Bounds on the lowest ²B₂ and ⁴B₂ levels of He₂H₂³⁺ (butterfly, R = 1.5 bohr)

Three electrons move in the continuum around fixed nuclei: two equilateral triangles of side R share the edge H(1)–H(2) and have their tips at He(1) and He(2), with a dihedral angle of 120°, where R = 1.5. In atomic units Ĥ = h₁ + h₂ + h₃ + 1/r₁₂ + 1/r₁₃ + 1/r₂₃, with h = −∇²/2 − 1/r_H(1) − 1/r_H(2) − 2/r_He(1) − 2/r_He(2). Energies omit the nuclear repulsion, 1/1.5 + 4·2/1.5 + 4/2.25 ≈ 7.778. The point group is C2v, with H(1) at (0.75, 0, −0.43), H(2) at (−0.75, 0, −0.43), He(1) at (0, 1.13, 0.22) and He(2) at (0, −1.13, 0.22). In each of the sectors ²B₂ (transforming like y) and ⁴B₂, the levels are E₀ ≤ E₁ ≤ …, with each multiplet counted once. Enclose E₀.

Bounds are rounded outwards (lower ones and ρ down, upper ones up). Percentage gaps come from the printed numbers.

The simplest bound unites the centres. With the hydrogen-like g_A = −∇²/2 − 6/r_A, h = (1/6)g_H(1) + (1/6)g_H(2) + (1/3)g_He(1) + (1/3)g_He(2), so dropping the repulsion and filling each g's shells gives at least −40.5 for doublets (1s² 2s) and −27 for quartets (1s 2s 2p). The states of h below −0.84 are counted by the eigenvalues above 1 of its Birman–Schwinger kernel. Expanding that in 2024 Sturmians, with a bound on the rest, shows that eigenvalue number 30 is at most 0.979, so there are only 29: 12×a₁ + 7×b₂ + 7×b₁ + 3×a₂. Gaussian orbitals |i⟩ approximate those, and 5×a₁ + 3×b₂ + 3×b₁ + a₂ more allow for correlation. Bounds on their residuals prove h ≥ Σ eᵢ|i⟩⟨i| − 0.84(1 − P), where P projects on all 41. These are the main ones used below, with their radius about the centre of charge, their mean inverse distance from each kind of centre (which shows where they sit) and their e:

orbital | √⟨r²⟩ | ⟨1/r_H(1)⟩ | ⟨1/r_He(1)⟩ | e
1a₁ | 1.15 | 0.88 | 1.10 | −4.606
1b₂ | 1.34 | 0.68 | 1.32 | −4.078
2a₁ | 1.42 | 0.95 | 0.87 | −2.994
1b₁ | 1.46 | 1.00 | 0.63 | −2.908
3a₁ | 1.7 | 0.62 | 0.72 | −2.391
4a₁ | 2.3 | 0.52 | 0.52 | −2.021
2b₂ | 2.1 | 0.56 | 0.59 | −1.914
1a₂ | 2.1 | 0.55 | 0.58 | −1.904
5a₁ | 2.3 | 0.53 | 0.46 | −1.659

Without repulsion a configuration has its bare energy, the sum of its e. Bazley's projection restores part of the repulsion: by Cauchy–Schwarz, 1/r₁₂ is at least the operator that is (Q r₁₂ Q)⁻¹ on a set Q of orbital pairs and 0 elsewhere. One use of it is to split Ĥ into pairs, as half the sum of hᵢ + hⱼ + 2/rᵢⱼ. Each term is then above −7.665 (³B₂) as a triplet and −7.831 (¹A₁) as a singlet. That gives (3/4)(−7.665 − 7.831) ≥ −11.622 for doublets, which have on average 3/2 pairs of each kind, and (3/2)(−7.665) ≥ −11.498 for quartets, whose three pairs are all triplets. With the three projected repulsions kept together, a state with an electron outside P is only known to lie above the other two electrons' bound plus that electron's −0.84. That is a ceiling on the bounds, at −8.454 − 0.84 = −9.294 for doublets and −8.164 − 0.84 = −9.004 for quartets. With all pairs in Q, the sectors with the lowest bounds are:

sector | lowest configuration | bare | configurations | E₀ ≥
²B₂ | (1a₁)² 1b₂ | −4.606 − 4.606 − 4.078 = −13.290 | 5740 | −11.199
²A₁ | 1a₁ (1b₂)² | −4.606 − 4.078 − 4.078 = −12.762 | 6104 | −10.696
²B₁ | (1a₁)² 1b₁ | −4.606 − 4.606 − 2.908 = −12.120 | 5740 | −10.169
²A₂ | 1a₁ 1b₂ 1b₁ | −4.606 − 4.078 − 2.908 = −11.592 | 5376 | −9.834
⁴B₂ | 1a₁ 1b₂ 2a₁ | −4.606 − 4.078 − 2.994 = −11.678 | 2670 | −10.011
⁴A₂ | 1a₁ 1b₂ 1b₁ | −4.606 − 4.078 − 2.908 = −11.592 | 2608 | −9.933
⁴A₁ | 1a₁ 1b₂ 2b₂ | −4.606 − 4.078 − 1.914 = −10.598 | 2712 | −9.161
⁴B₁ | 1a₁ 1b₂ 1a₂ | −4.606 − 4.078 − 1.904 = −10.588 | 2670 | −9.132

The next bare energies in ²B₂ are 1a₁ 1b₂ 2a₁ at −11.678, (1a₁)² 2b₂ at −11.126 and 1a₁ 1b₂ 3a₁ at −11.075. The next bare energies in ⁴B₂ are 1a₁ 1b₂ 3a₁ at −11.075, 1a₁ 1b₂ 4a₁ at −10.705 and 1a₁ 1b₂ 5a₁ at −10.343. With Q limited to pairs of the lowest orbitals (56 s in all), the ceiling and the first two levels' bounds are:

orbitals | ²B₂ ceiling | E₀ ≥ | E₁ ≥ | ⁴B₂ ceiling | E₀ ≥ | E₁ ≥
2 | −9.352 | −11.376 | −11.196 | −9.041 | −11.196 | −10.593
3 | −9.347 | −11.346 | −10.586 | −9.034 | −10.586 | −10.216
4 | −9.341 | −11.340 | −10.586 | −9.034 | −10.586 | −10.216
6 | −9.324 | −11.304 | −10.399 | −9.021 | −10.108 | −9.841
9 | −9.323 | −11.296 | −10.191 | −9.020 | −10.092 | −9.840
13 | −9.319 | −11.280 | −9.878 | −9.017 | −10.073 | −9.533
29 | −9.314 | −11.263 | −9.854 | −9.013 | −10.055 | −9.509
35 | −9.302 | −11.231 | −9.822 | −9.008 | −10.032 | −9.478
41 | −9.294 | −11.199 | −9.789 | −9.004 | −10.011 | −9.465

For a normalized ψ of K symmetrized correlated Gaussians, λ = ⟨Ĥ⟩ is an upper bound and r = (Ĥ − λ)ψ is the residual. If λ < ρ ≤ E₁, then (Ĥ − E₀)(Ĥ − ρ) ≥ 0, which gives Temple's E₀ ≥ λ − ‖r‖²/(ρ − λ). Even with half its kinetic energy, h is certified to stay above −7. So with T the electrons' kinetic energy and any s > 0, Ĥ + c ≥ (T + s)/2 for c = 21 + s/2. Dividing the product by Ĥ + c discounts the residual's short wavelengths, and gives the weighted bound E₀ ≥ λ − μ(ρ + c)/(ρ − λ) for a certified μ ≥ 2⟨r|(T + s)⁻¹|r⟩. Both norms are rounded up far enough to cover the rounding of λ.

²B₂ has ρ = −9.789, s = 5 and c = 23.5:

K | λ | ‖r‖² | μ | Temple's bound | weighted bound | seconds
2 | −10.809 | 10.9 | 0.406 | −21.5 | −16.267 | 0.4
4 | −11.000 | 9.34 | 0.197 | −18.72 | −13.231 | 0.8
8 | −11.065 | 6.53 | 0.0899 | −16.19 | −12.032 | 1.9
16 | −11.103 | 3.78 | 0.0308 | −13.98 | −11.425 | 5.2
32 | −11.115 | 2.62 | 0.0113 | −13.10 | −11.232 | 17
64 | −11.1198 | 1.36 | 0.00298 | −12.15 | −11.1506 | 60
128 | −11.12096 | 0.774 | 0.000735 | −11.703 | −11.12853 | 210

In the last row ρ − λ = 1.33196, so the weighted bound subtracts 0.000735·13.711/1.33196 ≤ 0.00757.

⁴B₂ has ρ = −9.465, s = 5 and c = 23.5:

K | λ | ‖r‖² | μ | Temple's bound | weighted bound | seconds
2 | −9.770 | 10.6 | 0.262 | −44.6 | −21.827 | 0.3
4 | −9.865 | 6.97 | 0.121 | −27.3 | −14.111 | 0.8
8 | −9.930 | 5.69 | 0.0628 | −22.2 | −11.826 | 2.2
16 | −9.959 | 3.99 | 0.0257 | −18.04 | −10.690 | 5.4
32 | −9.970 | 2.39 | 0.00841 | −14.71 | −10.204 | 17
64 | −9.9738 | 1.36 | 0.00232 | −12.65 | −10.0378 | 54
128 | −9.9746 | 0.651 | 0.000658 | −11.26 | −9.9928 | 200

In the last row ρ − λ = 0.5096, so the weighted bound subtracts 0.000658·14.035/0.5096 ≤ 0.0182.

Here are the lower bounds together. In brackets is each one's gap to the best upper bound, relative to the ionization energy (the ion's ground energy, from a separate trial function, less this level's upper bound: −8.426 + 11.120 = 2.694 for ²B₂) and the mean electron repulsion (1.619 for ⁴B₂).

method | ²B₂ | ⁴B₂
united centres | −40.5 (1091%) | −27 (1052%)
bare | −13.290 (81%) | −11.678 (105%)
pairs | −11.622 (19%) | −11.498 (94%)
Bazley, 41 orbitals | −11.199 (2.9%) | −10.011 (2.2%)
Temple | −11.703 (22%) | −11.26 (79%)
weighted | −11.12853 (0.28%) | −9.9928 (1.1%)
E₀ ∈ | [−11.12853, −11.12096] | [−9.9928, −9.9746]

⁴B₂ − ²B₂ is in [1.12816, 1.15393], and the first row whose bound on ⁴B₂ proves that order is "Bazley, 41 orbitals". Adding at least 7.777 for the centres puts ²B₂ above −3.352, at least 1.495 above separated ground-state He + He⁺ + H⁺ + H⁺ (at most −(2 − 5/16)² − 2 ≤ −4.847, by a screened 1s² trial function). Adding at least 7.777 for the centres puts ⁴B₂ above −2.216, at least 2.284 above separated ground-state He⁺ + He⁺ + H + H⁺ (−2 − 2 − 1/2 = −4.5). The lowest doublet is ²B₂, as the same methods give ²A₁ ≥ −10.696, ²B₁ ≥ −10.169 and ²A₂ ≥ −9.834. The lowest quartet is ⁴B₂, as the same methods give ⁴A₂ ≥ −9.933, ⁴A₁ ≥ −9.161 and ⁴B₁ ≥ −9.132. The last trial functions have these means, which are not bounds (Σ runs over the electrons or their pairs, and equivalent centres are averaged):

state | kinetic energy | r₁₂ | Σ1/rᵢⱼ | Σ1/r_H(1) | Σ1/r_He(1)
²B₂ | 5.080 | 1.87 | 2.008 | 2.378 | 3.363
⁴B₂ | 5.929 | 2.10 | 1.619 | 2.398 | 3.182